SU(2) electrons at fillings 1/2, 9/10 and 4/3 of graphene's N = 1 Landau level, with Yukawa repulsion

Electrons with two degenerate flavours on the infinite plane are confined to graphene's N = 1 Landau level, with ν particles per flux quantum. Lengths are in magnetic lengths ℓ, and energies in e²/ℓ. The pair potential is v(r) = exp(−0.5r)/r, with transform v̂(k) = 2π/√(k² + 0.25). The level's form factor is F = 1 − (1/4)x, with x = k². We bound ε, the least interaction energy per particle less the uniform mean field, over all flavour states, in this projected model.

Bounds are rounded outwards: lower ones down, and upper ones (the trial states' energies) up. Gaps and percentages come from the printed numbers.

The guiding centres Rⱼ have a structure factor s = ⟨|Σⱼ exp(ik·Rⱼ)|²⟩/N ≥ 0, averaged over angles and without the mean density's peak. Write x = k² and [f] = ∫s f exp(−x/2) dx. A particle has on average aₘ = 2ν − 2(−1)ᵐ + [Lₘ] ≥ 0 partners of relative angular momentum m, with Laguerre's Lₘ(x). Swapping a pair's flavours gives −(−1)ᵐ, so the SU(2) generators' structure factor, also nonnegative, has moments [Lₘ]′ = 3 − (3/2)aₘ for even m and −3 + (1/2)aₘ for odd m. Pairs of holes can't be negative in number either, so aₘ ≥ 12 − 12/ν for odd m and 4 − 4/ν for even m. With U = (1 − (1/4)x)² v̂/(4π), ε = ε₀ + [U]/2, where ε₀ = −½∫U exp(−x/2) dx = −0.26202, rounded down. Since s ≥ 0, any W ≤ U has [W] ≤ [U], and any Y ≥ 0 has [Y] ≥ 0. A certificate is a W whose moment the constraints bound from below. Interval arithmetic proves each inequality for all x > 0.

ν = 1/2. No short certificate was found that gains much.

ν = 9/10. No short certificate was found that gains much.

ν = 4/3. No short certificate was found that gains much.

Upper bounds come from Hartree–Fock states with full flavours and one partly filled. Uniform occupation f of a flavour gives its particles fε₀. One crystal with nearly the same aₘ as another is left out.

State | ν = 1/2 | ν = 9/10 | ν = 4/3
uniform occupation | −0.131 | −0.2358 | −0.2183
stripes | −0.197 (period 4) | −0.2415 (period 5.8) | −0.2385 (period 4.1)
triangular Wigner crystal | −0.203 | −0.2430 (of holes) | −0.2437
triangular crystal of 2-particle bubbles | −0.194 | – | −0.2335
triangular crystal of 3-particle bubbles | −0.178 | – | −0.2231

Optimized lower bounds follow, first from the pair constraints up to a given m, and last with one group of them left out.

Constraints | ν = 1/2 | ν = 9/10 | ν = 4/3 | Time
s ≥ 0 alone | −0.263 | −0.2621 | −0.2621 | –
m ≤ 1 | −0.263 | −0.2621 | −0.2621 | 0.03 s
m ≤ 3 | −0.263 | −0.2621 | −0.2621 | 0.04 s
m ≤ 5 | −0.263 | −0.2621 | −0.2621 | 0.05 s
m ≤ 7 | −0.262 | −0.2621 | −0.2620 | 0.09 s
m ≤ 11 | −0.261 | −0.2621 | −0.2620 | 0.1 s
m ≤ 15 | −0.261 | −0.2621 | −0.2620 | 0.2 s
m ≤ 19 | −0.261 | −0.2621 | −0.2620 | 0.2 s
m ≤ 19 without aₘ ≥ 0 | −0.263 | −0.2621 | −0.2620 | –
m ≤ 19 without the flavour channel | −0.261 | −0.2621 | −0.2620 | –
m ≤ 19 without hole pairs | – | – | −0.2621 | –

With gaps relative to the best trial energy:
At ν = 1/2, −0.261 ≤ ε ≤ −0.203 (29%); at maximal polarization, the pair constraints of the one partly filled flavour give ε ≥ −0.258.
At ν = 9/10, −0.2621 ≤ ε ≤ −0.2430 (7.9%); at maximal polarization, the pair constraints of the one partly filled flavour give ε ≥ −0.2433.
At ν = 4/3, −0.2620 ≤ ε ≤ −0.2437 (7.5%); at maximal polarization, the pair constraints of the one partly filled flavour give ε ≥ −0.2520.

The first amplitudes at the relaxations' optima are uncertified, and 0 means under 0.0005. They're left out for ν = 9/10 and ν = 4/3.

m | 0 | 1 | 2 | 3 | 4 | 5 | 6 | 7
pseudopotential Vₘ | 0.391 | 0.215 | 0.128 | 0.0681 | 0.0441 | 0.0309 | 0.0227 | 0.0172
ν = 1/2: aₘ with pair constraints | 0 | 0.09 | 0 | 4.60 | 1.36 | 0 | 0 | 0
in the best trial state | 0 | 1.17 | 0 | 2.58 | 0 | 1.99 | 0 | 1.50